Foreseeing from small pieces where a 2-RDM bound needs help: 8 electrons in 7 orbitals of cyclopropanone with its C4–H8 bond stretched to 1.45 Å

Cyclopropanone (C₃H₄O, SMILES O=C1CC1, with its heavy atoms numbered from the left), with its C4–H8 bond stretched from 1.08 to 1.45 Å. Bond lengths in Å: O–C2 1.19; C3–C4 1.54. We keep 8 electrons in 7 localized RHF/6-31G orbitals, and freeze the other 22. Filled in the mean field: 1 = σ(C3–C4), 2 = σ(C4–H8), 3 = π(O–C2), 4 = p(O). Empty: 5 = π*(O–C2), 6 = σ*(C4–H8), 7 = σ*(C3–C4).

H = Σ h_pq E_pq + ½ Σ (pq|rs)(E_pq E_rs − δ_qr E_ps), where E_pq = a_p†a_q + b_p†b_q, and a and b annihilate up and down electrons. Our bounds are for this finite model, defined by these rounded integrals, with h_pq = h_qp, (pq|rs) = (qp|rs) = (rs|pq) and all others zero. Repulsion integrals under 6 were replaced by their mean field. All energies are in millihartree.
h11 = −2902, h22 = −2601, h33 = −3108, h44 = −3166, h55 = −2672, h66 = −2112, h77 = −2128, h12 = −97, h13 = −2, h15 = −12, h16 = −35, h17 = 159, h23 = −26, h24 = −8, h25 = 25, h26 = −290, h27 = 46, h35 = −214, h36 = 48, h46 = 11, h47 = 7, h56 = 26, h57 = −1, h67 = 41
(11|11) = 633, (11|22) = 363, (11|33) = 231, (11|44) = 204, (11|55) = 290, (11|66) = 373, (11|77) = 590, (22|22) = 565, (22|33) = 200, (22|44) = 181, (22|55) = 238, (22|66) = 555, (22|77) = 369, (33|33) = 578, (33|44) = 579, (33|55) = 529, (33|66) = 198, (33|77) = 232, (44|44) = 745, (44|55) = 493, (44|66) = 180, (44|77) = 207, (55|55) = 567, (55|66) = 236, (55|77) = 291, (66|66) = 587, (66|77) = 383, (77|77) = 595
(12|12) = 16, (16|16) = 16, (17|17) = 152, (25|25) = 8, (26|26) = 159, (27|27) = 18, (34|34) = 26, (35|35) = 161, (45|45) = 14, (67|67) = 20
(11|12) = 16, (11|25) = 13, (11|26) = 100, (11|27) = −30, (11|35) = −55, (11|56) = 18, (11|67) = −9, (22|12) = 19, (22|15) = 6, (22|16) = 23, (22|17) = −86, (22|23) = −12, (22|25) = 37, (22|26) = 6, (22|35) = −38, (22|36) = 15, (22|46) = 9, (22|56) = 14, (33|23) = 7, (33|25) = −27, (33|26) = 27, (33|35) = 96, (33|36) = −22, (33|46) = −8, (33|56) = −7, (44|25) = −22, (44|26) = 23, (44|35) = 161, (44|36) = −24, (44|46) = −13, (44|47) = −7, (44|56) = −10, (55|16) = −6, (55|23) = 14, (55|25) = −30, (55|26) = 41, (55|36) = −16, (66|12) = 14, (66|16) = 19, (66|17) = −96, (66|23) = −12, (66|25) = 36, (66|26) = −6, (66|35) = −37, (66|36) = 17, (66|46) = 9, (66|56) = 15, (77|12) = 9, (77|25) = 13, (77|26) = 107, (77|27) = −22, (77|35) = −55, (77|56) = 18
(12|16) = 14, (12|17) = −14, (12|26) = 10, (12|27) = −14, (12|67) = −14, (16|17) = −10, (16|27) = −12, (16|67) = −15, (17|25) = −12, (17|26) = −43, (17|27) = −6, (17|56) = −11, (17|67) = −8, (23|26) = 9, (23|35) = −11, (26|35) = −11, (26|36) = −8, (26|56) = 19, (26|67) = 7, (27|67) = 17, (34|45) = 17, (35|36) = −9, (35|46) = −6, (35|56) = −9

We want to raise a lower bound on the energy E of the lowest singlet. In a large molecule, trying every condition would be too slow. Can small pieces of it, as in the method of increments, tell us which to add? The variational 2-RDM (two-electron reduced density matrix) lower bound, or bootstrap, is a semidefinite program. Its unknowns are the one- and two-body moments (expectation values), and it minimizes ⟨H⟩ under conditions that the true state meets. The moments that it finds, the minimizer, need not be those of any state. They can be taken real, and averaged over spin rotations. We start with the sum rules ⟨N⟩ = 8, ⟨E_pq N⟩ = 8⟨E_pq⟩ and ⟨S²⟩ = 0, and with ⟨O†O⟩ ≥ 0 for every O that removes two electrons (the P condition), adds two (Q) or moves one (G). At each step we try several further conditions, and keep the cheapest that gains at least nine tenths as much as the best.

For orbital 1, say, α1 = a1†a1, β1 = b1†b1, α1′ = 1 − α1, n1 = E11, m1 = 2 − n1, S1 is its spin, and z1, s1 and d1 project on zero, single and double occupation. A configuration lists the number of electrons in each orbital. The upper bound comes from a trial state, here the lowest singlet eigenvector, at −14157.776. Its main configurations, with their weights rounded down, are 2222000 93.2%, 2202200 3.0%, 2022020 2.1%, 0222002 0.87%, 2212100 0.18%, 1122011 0.17%. Numbers are computed in floating point unless they are called proved. Proved bounds are rounded outwards. Unproved energies and gains can be off by 1 in their last digit, as we round them so that they add up. Working uses the printed numbers, an expectation value given without working uses the unrounded moments, and a 0 may be a small number rounded.

We group each empty orbital with the filled one with which it has the largest exchange integral (pq|pq), which gives {1,7}, {2,6}, {3,5} and {4}. A piece is a few of these groups, with the other orbitals frozen at their mean-field occupations. P, Q and G are exact for two electrons or two holes, so the error starts with pairs of groups. We compare them with the lowest singlet of each such piece that has two to four empty orbitals.
piece | filled orbitals | largest integral that excites both | gap
{1,2,6,7} | σ(C3–C4) and σ(C4–H8) | (17|26) = −43 | 1.136
{1,3,5,7} | σ(C3–C4) and π(O–C2) | none | 0.000
{2,3,5,6} | σ(C4–H8) and π(O–C2) | (26|35) = −11 | 0.213
If these errors simply added, the whole bound's would be 1.349.

Step 1. P, Q and G give −14159.962, which leaves a gap of 2.186. We show a few of the moments, rounded, in units of 10⁻⁴. We mostly pick ones that differ a lot from the trial state's, or that a test below depends on.
moment | meaning | trial state | minimizer
d7 | σ*(C3–C4) doubly occupied | 94 | 105
m1n5 | holes in σ(C3–C4) times electrons in π*(O–C2) | 16 | 225
m1n6 | holes in σ(C3–C4) times electrons in σ*(C4–H8) | 35 | 111
n5n7 | electrons in π*(O–C2) times electrons in σ*(C3–C4) | 15 | 219
S2·S7 | spin correlation of σ(C4–H8) and σ*(C3–C4) | 4 | 9
E71² | a pair from σ(C3–C4) to σ*(C3–C4) | −1915 | −1976
E21E76 | electrons from σ(C3–C4) to σ(C4–H8) and from σ*(C4–H8) to σ*(C3–C4) | 184 | 243
Against the trial state, the minimizer changes the terms of H that move no electrons by +2.85. Among the others, it saves most on moving a pair from σ(C3–C4) to σ*(C3–C4) (−0.93), then two electrons from σ(C3–C4) and σ(C4–H8) to σ*(C4–H8) and σ*(C3–C4) (−0.92), then a pair from σ(C4–H8) to σ*(C4–H8) (−0.90).
With K = n5 + n6 + n7 electrons excited, ⟨K(K − 1)⟩/⟨K⟩ would be 1 for double excitations alone. It is 1.07 in the trial state and 1.54 in the minimizer, whose excitations come in larger bunches.

To find the numbered tests, we scan thousands of simple inequalities at the minimizer, and pick a few that it breaks, favouring short ones with a large estimated gain.

(1) The spin of σ(C4–H8) can couple to σ*(C3–C4) only while that holds one electron, and S2·S7 is −¾ in a singlet and ¼ in a triplet. So S2·S7 ≤ ¼ s7.
⟨¼ s7 − S2·S7⟩ = ¼(15) − 9 = −5.25, which is impossible. The trial state gives 1.3.

Erdahl's T1 condition is ⟨O†O + OO†⟩ ≥ 0 for any sum O of products of three annihilators. The three-body terms cancel.
(2) This tests the amplitude for moving two electrons from σ(C3–C4) and σ*(C4–H8) to σ(C4–H8) and σ*(C3–C4) with the T1 operators u = a1b6a7, v = a1a6b7 and w = a2a7b7, writing (u,v) for ⟨u†v + vu†⟩.
(u,u) = ⟨α1β6α7 + α1′β6′α7′⟩ = ⟨½ m1 − ¼ m1n6 − ¼ m1n7 + ¼ n6n7 − ⅓ S1·S6 + ⅓ S1·S7 − ⅓ S6·S7⟩ = ½(226) − ¼(111) − ¼(433) + ¼(88) − ⅓(8) + ⅓(−12) − ⅓(−8) = −5, which is already impossible
(v,v) = ⟨α1α6β7 + α1′α6′β7′⟩ = ⟨½ m1 − ¼ m1n6 − ¼ m1n7 + ¼ n6n7 + ⅓ S1·S6 − ⅓ S1·S7 − ⅓ S6·S7⟩ = ½(226) − ¼(111) − ¼(433) + ¼(88) + ⅓(8) − ⅓(−12) − ⅓(−8) ≈ 8.3
(w,w) = ⟨α2α7β7 + α2′α7′β7′⟩ = ⟨½ m2 + d7 − ½ m2n7⟩ = ½(495) + 105 − ½(95) = 305
(u,v) = ⟨−a6†b7†b6a7⟩ = ⟨⅔ S6·S7⟩ = ⅔(−8) ≈ −5.3
(u,w) = ⟨−a2†b7†b6a1⟩ = ⟨−⅓ E21E76 − ⅙ E71E26⟩ = −⅓(243) − ⅙(−181) ≈ −51
(v,w) = ⟨a2†a7†a6a1⟩ = ⟨⅙ E21E76 − ⅙ E71E26⟩ = ⅙(243) − ⅙(−181) ≈ 71
For O = 4u − 2v + w, (O,O) = 16(−5) + 4(8.3) + 305 − 16(−5.3) + 8(−51) − 4(71) = −349, which is impossible. The trial state gives 63.

Braces limit O to some orbitals. We can ask that a few orbitals have a positive reduced density matrix, with only the electron numbers and spins that the other orbitals can complete. Its higher moments are new unknowns, shared with any other condition on those orbitals.
A condition's cost is its number of Lagrange multipliers: one for an equation or inequality, and r(r + 1)/2 for each spin block with r rows, which makes 3724 for P, Q and G. Its gain is the rise in the bound when we add it and solve again. Its gain in its piece is defined in the same way, for the piece made of its own orbitals, with the conditions kept so far that lie there.
condition | cost | gain in its piece | gain
T1 on {1,2,6,7} | 220 | 1.085 | 0.990
T1 on {1,3,5,7} | 220 | 0.000 | 0.015
T1 on {2,3,5,6} | 220 | 0.199 | 0.265
density matrix of {1,2,6,7} | 902 | 1.136 | 1.188
density matrix of {1,3,5,7} | 902 | 0.000 | 0.112
density matrix of {2,3,5,6} | 902 | 0.213 | 0.413
We keep the density matrix of {1,2,6,7}, and the gap falls to 0.998.

Step 2.
moment | meaning | trial state | minimizer
m1m3 | holes in σ(C3–C4) times holes in π(O–C2) | 14 | 183
m1n5 | holes in σ(C3–C4) times electrons in π*(O–C2) | 16 | 188
m1n7 | holes in σ(C3–C4) times electrons in σ*(C3–C4) | 395 | 406
E51E72 | electrons from σ(C3–C4) to π*(O–C2) and from σ(C4–H8) to σ*(C3–C4) | −136 | −350
E75E67 | electrons from π*(O–C2) to σ*(C3–C4) and from σ*(C3–C4) to σ*(C4–H8) | 1 | −47
⟨K(K − 1)⟩/⟨K⟩ is 1.38, against 1.07 in the trial state.

T2 is like T1, but for products of a creator followed by two annihilators. The negative eigenvalues of the whole T1 matrix, over spin orbitals, add up to −563 in those units, with most weight on products of the orbitals 236 (12%), 157 (10%), 126 (9%) and 267 (9%). Those of T2 add up to −2357, led by 5†26 (5%), 5†35 (3%), 6†35 (3%) and 1†26 (3%).

(3) This tests the amplitude for moving an electron from π*(O–C2) to σ*(C4–H8) with the T1 operators u = a1a5a7 and v = a1a6a7.
(u,u) = ⟨α1α5α7 + α1′α5′α7′⟩ = ⟨½ m1 − ¼ m1n5 − ¼ m1n7 + ¼ n5n7 + ⅓ S1·S5 + ⅓ S1·S7 + ⅓ S5·S7⟩ = ½(220) − ¼(188) − ¼(406) + ¼(151) + ⅓(2) + ⅓(−12) + ⅓(2) ≈ −3.4, which is already impossible
(v,v) = ⟨α1α6α7 + α1′α6′α7′⟩ = ⟨½ m1 − ¼ m1n6 − ¼ m1n7 + ¼ n6n7 + ⅓ S1·S6 + ⅓ S1·S7 + ⅓ S6·S7⟩ = ½(220) − ¼(53) − ¼(406) + ¼(46) + ⅓(5) + ⅓(−12) + ⅓(−12) ≈ 0.4
(u,v) = ⟨−a6†a5α1′ + a6†a5α7⟩ = ⟨−⅙ E65m1 + ⅙ E65n7 − ⅙ E61E15 − ⅙ E75E67⟩ = −⅙(16) + ⅙(28) − ⅙(1) − ⅙(−47) ≈ 9.7
For O = u − v, (O,O) = −3.4 + 0.4 − 2(9.7) = −22.4, which is impossible. The trial state gives 3.3.

(4) An odd number of electrons in σ(C3–C4), π(O–C2) and σ*(C3–C4) leaves a net spin. With Y = m1 − m3 − n7 + 1 and T = S1 + S3 + S7, Y + 2Tz is odd, so its square is at least 1, and averaging over rotations gives 3Y² + 4T² ≥ 3.
⟨Y²⟩ = ⟨1 + 3 m1 − m3 − n7 + 2 z1 + 2 z3 + 2 d7 − 2 m1m3 − 2 m1n7 + 2 m3n7⟩ = 10000 + 3(220) − 670 − 219 + 2(96) + 2(322) + 2(96) − 2(183) − 2(406) + 2(144) = 9909
⟨T²⟩ = ⟨¾ s1 + ¾ s3 + ¾ s7 + 2 S1·S3 + 2 S1·S7 + 2 S3·S7⟩ = ¾(27) + ¾(27) + ¾(27) + 2(−1) + 2(−12) + 2(−3) = 28.75
⟨3Y² + 4T² − 3⟩ = 3(9909) + 4(28.75) − 30000 = −158, which is impossible. The trial state gives 87.

T2′ extends T2 by letting each of its two squares add its own single annihilators, on any of the same orbitals, to O. Doublet or quartet limits O to that spin.
condition | cost | gain in its piece | gain
T1 on {1,2,6,7} | 220 | 0.000 | 0.000
T1 on {2,3,5,6} | 220 | 0.199 | 0.209
quartet T2 on {1,2,6,7} | 300 | 0.000 | 0.000
quartet T2 on {1,3,5,7} | 300 | 0.000 | 0.014
T1 on {2,3,4,5,6} | 875 | 0.215 | 0.264
density matrix of {1,3,5,7} | 902 | 0.000 | 0.063
quartet T2 on {2,3,4,5,6} | 1275 | 0.218 | 0.292
T2′ on {1,2,6,7} | 2928 | 0.000 | 0.000
T2′ on {2,3,5,6} | 2928 | 0.213 | 0.328
The last addition has cut the gain of T1 on {1,2,6,7} from 0.990 to 0.000. We keep T2′ on {2,3,5,6}, and the gap falls to 0.670.

Step 3.
moment | meaning | trial state | minimizer
m1n5 | holes in σ(C3–C4) times electrons in π*(O–C2) | 16 | 144
m1n7 | holes in σ(C3–C4) times electrons in σ*(C3–C4) | 395 | 405
m2n7 | holes in σ(C4–H8) times electrons in σ*(C3–C4) | 34 | 46
n5n7 | electrons in π*(O–C2) times electrons in σ*(C3–C4) | 15 | 149
E62² | a pair from σ(C4–H8) to σ*(C4–H8) | −2944 | −2967
⟨K(K − 1)⟩/⟨K⟩ is 1.30, against 1.07 in the trial state.

(5) This tests the amplitude for moving an electron from σ(C3–C4) to π*(O–C2) with the T1 operators u = a1a2a7 and v = a2a5a7.
(u,u) = ⟨α1α2α7 + α1′α2′α7′⟩ = ⟨½ n7 + ¼ m1m2 − ¼ m1n7 − ¼ m2n7 + ⅓ S1·S2 + ⅓ S1·S7 + ⅓ S2·S7⟩ = ½(217) + ¼(43) − ¼(405) − ¼(46) + ⅓(−12) + ⅓(−11) + ⅓(5) = 0.5
(v,v) = ⟨α2α5α7 + α2′α5′α7′⟩ = ⟨½ m2 − ¼ m2n5 − ¼ m2n7 + ¼ n5n7 + ⅓ S2·S5 + ⅓ S2·S7 + ⅓ S5·S7⟩ = ½(485) − ¼(56) − ¼(46) + ¼(149) + ⅓(−2) + ⅓(5) + ⅓(1) ≈ 256
(u,v) = ⟨a5†a1α2′ − a5†a1α7⟩ = ⟨⅙ E51m2 − ⅙ E51n7 + ⅙ E52E21 + ⅙ E71E57⟩ = ⅙(108) − ⅙(14) + ⅙(44) + ⅙(−1) ≈ 22.8
For O = 16u − v, (O,O) = 256(0.5) + 256 − 32(22.8) ≈ −346, which is impossible. The trial state gives 178.

From here on, if no candidate gains much, we also try T2′ on one or two pieces of three groups, which we pick by an estimate on the whole molecule.
condition | cost | gain in its piece | gain
T1 on {2,3,5,6} | 220 | 0.000 | 0.004
quartet T2 on {1,3,5,7} | 300 | 0.000 | 0.001
T1 on {1,3,4,5,7} | 875 | 0.000 | 0.001
quartet T2 on {1,2,4,6,7} | 1275 | 0.000 | 0.002
quartet T2 on {2,3,4,5,6} | 1275 | 0.023 | 0.015
T2′ on {2,3,4,5,6} | 10455 | 0.042 | 0.175
T2′ on {1,2,3,5,6,7} | 30201 | 0.438 | 0.564
We keep T2′ on {1,2,3,5,6,7}, and the gap falls to 0.106.

At two of the three steps, a condition with the largest gain in its piece also gained most in the whole. These three additions cost 34031. Leaving out each addition in turn would lose 0.002, 0.000 and 0.564. So T2′ on {2,3,5,6} could now be dropped. For comparison, P, Q and G would leave 0.459 with all of T1 at a cost of 6958, or 0.033 with all of T2′ at a cost of 74781.

For the conditions that we kept, the Lagrange multipliers write H as a constant plus terms with nonnegative expectation values (a sum-of-squares certificate, too long to print). Rounding them and the trial state, checking in exact arithmetic and rounding the result outwards proves −14157.883 ≤ E ≤ −14157.775.
Evaluating the certificate in the trial state shows where the remaining gap is, rounded so as to add up: 0.004 in P, 0.011 in Q, 0.042 in G, 0.003 in the density matrix of {1,2,6,7} and 0.046 in T2′ on {1,2,3,5,6,7}. The other condition has under 0.001.